Anisotropic two-mode Rabi model: which of two sectors lies lower

A doublet (σz = ±1, σ₊ = σ₋† = |↑⟩⟨↓|) couples to untruncated oscillators a and b. In units of a's quantum,
H = a†a + b†b + 2.5σz + 0.3(abσ₊ + a†b†σ₋) + 0.2(a†b†σ₊ + abσ₋).
E₁ is the lowest energy among the states that H connects to |0,0,↓⟩ (no quanta in a, none in b), and E₂ the same for |1,0,↓⟩. Enclose E₂ − E₁.

Bounds are rounded outwards (lower ones down, upper ones up), and pivots are rounded down. Gaps come from the printed numbers.

First sector. abσ₊ annihilates |0,0,↓⟩, and a†b†σ₊ and a†b†σ₋ alternately generate |0,0,↓⟩, |1,1,↑⟩, |2,2,↓⟩, |3,3,↑⟩, |4,4,↓⟩, …. In this chain d(n) = ⟨n|H|n⟩ and β(n) = ⟨n−1|H|n⟩², counting sites from 0.
|2j,2j,↓⟩: d(2j) = 2j + 2j − 2.5 = 4j − 2.5, β(2j) = 0.09(2j)².
|2j+1,2j+1,↑⟩: d(2j+1) = (2j+1) + (2j+1) + 2.5 = 4j + 4.5, β(2j+1) = 0.04(2j+1)².
Thus d = −2.5, 4.5, 1.5, 8.5, 5.5, 12.5, 9.5, 16.5, … and β = 0, 0.04, 0.36, 0.36, 1.44, 1, 3.24, 1.96, ….

Second sector. abσ₊ annihilates |1,0,↓⟩, and a†b†σ₊ and a†b†σ₋ alternately generate |1,0,↓⟩, |2,1,↑⟩, |3,2,↓⟩, |4,3,↑⟩, |5,4,↓⟩, ….
|2j+1,2j,↓⟩: d(2j) = (2j+1) + 2j − 2.5 = 4j − 1.5, β(2j) = 0.09(2j+1)(2j).
|2j+2,2j+1,↑⟩: d(2j+1) = (2j+2) + (2j+1) + 2.5 = 4j + 5.5, β(2j+1) = 0.04(2j+2)(2j+1).
Thus d = −1.5, 5.5, 2.5, 9.5, 6.5, 13.5, 10.5, 17.5, … and β = 0, 0.08, 0.54, 0.48, 1.8, 1.2, 3.78, 2.24, ….

In the first sector, ψ = (50, −1) has Σψ² = 2501 and Σdψ² = −6250 + 4.5 = −6245.5, and the links subtract 2(50√0.04) ≥ 20, so ⟨H⟩ ≤ (−6245.5 − 20)/2501 ≤ −2.505. For any weight q > 0, a link can lower the energy by at most qψ(n)² + (β/q)ψ(n−1)², by a completed square. So H ≥ diag R, with R(n) = d(n) − q(n) − β(n+1)/q(n+1) and q(0) = 0. In the second sector, q(2j) = 1.25(2j+1) and q(2j+1) = 1.25(2j+2) give, for n ≥ 1,
R(2j) = 4j − 1.5 − 1.25(2j+1) − 0.032(2j+1) = 1.436j − 2.782,
R(2j+1) = 4j + 5.5 − 1.25(2j+2) − 0.072(2j+2) = 1.356j + 2.856.
Beyond site 3, R(n) ≥ R(4) = 0.09 ≥ x = −1.513, so there the pivots of H − x, eliminated inwards by p(n) = d(n) − x − β(n+1)/p(n+1), are at least q(n). From q(4) = 6.25, rounding down:
p(3): 11.013 − 1.8/6.25 → 10.725
p(2): 4.013 − 0.48/10.725 → 3.968
p(1): 7.013 − 0.54/3.968 → 6.876
p(0): 0.013 − 0.08/6.876 → 0.001
All are positive, so E₂ ≥ −1.513 > −2.505 ≥ E₁.

Conversely, for E₂, ψ = (20, −1) has Σψ² = 401 and Σdψ² = −600 + 5.5 = −594.5, and the links subtract 2(20√0.08) ≥ 11.31, so ⟨H⟩ ≤ (−594.5 − 11.31)/401 ≤ −1.51. For E₁, q(2j) = 1.6(2j) and q(2j+1) = 1.6(2j+1) give
R(2j) = 4j − 2.5 − 1.6(2j) − 0.025(2j+1) = 0.75j − 2.525,
R(2j+1) = 4j + 4.5 − 1.6(2j+1) − 0.05625(2j+2) = 0.6875j + 2.7875.
Beyond site 3, R(n) ≥ R(4) = −1.025 ≥ x = −2.507, and from q(4) = 6.4:
p(3): 11.007 − 1.44/6.4 → 10.782
p(2): 4.007 − 0.36/10.782 → 3.973
p(1): 7.007 − 0.36/3.973 → 6.916
p(0): 0.007 − 0.04/6.916 → 0.001
Hence 0.992 ≤ E₂ − E₁ ≤ −1.51 + 2.507 = 0.997.

With more digits, and the two gaps' sum relative to the splitting of about 0.994:
last site kept | E₁ | E₂ | both gaps/splitting | decided | time
1 | [−2.505803, −2.505709] | [−1.51165, −1.51140] | 3.5e-4 | yes | 6 ms
2 | [−2.5057852, −2.5057837] | [−1.5116386, −1.5116329] | 7.2e-6 | yes | 5 ms
3 | [−2.505784394, −2.505784380] | [−1.511635504, −1.511635435] | 8.4e-8 | yes | 7 ms
So 0.994148876 ≤ E₂ − E₁ ≤ 0.994148959 from the last row, against 1 without the coupling. The last row's upper states have ⟨a†a⟩ ≈ 8.74e-4, ⟨b†b⟩ ≈ 8.74e-4 and ⟨σz⟩ ≈ −0.998, against ⟨a†a⟩ ≈ 1.00, ⟨b†b⟩ ≈ 0.00181 and ⟨σz⟩ ≈ −0.997 (uncertified).

With the couplings scaled by λ:
λ | E₂ − E₁
0.25 | [0.999, 1.000]
0.5 | [0.998, 0.999]
0.75 | [0.996, 0.997]
1 | [0.994, 0.995]
1.25 | [0.990, 0.991]
1.5 | [0.986, 0.987]
2 | [0.974, 0.975]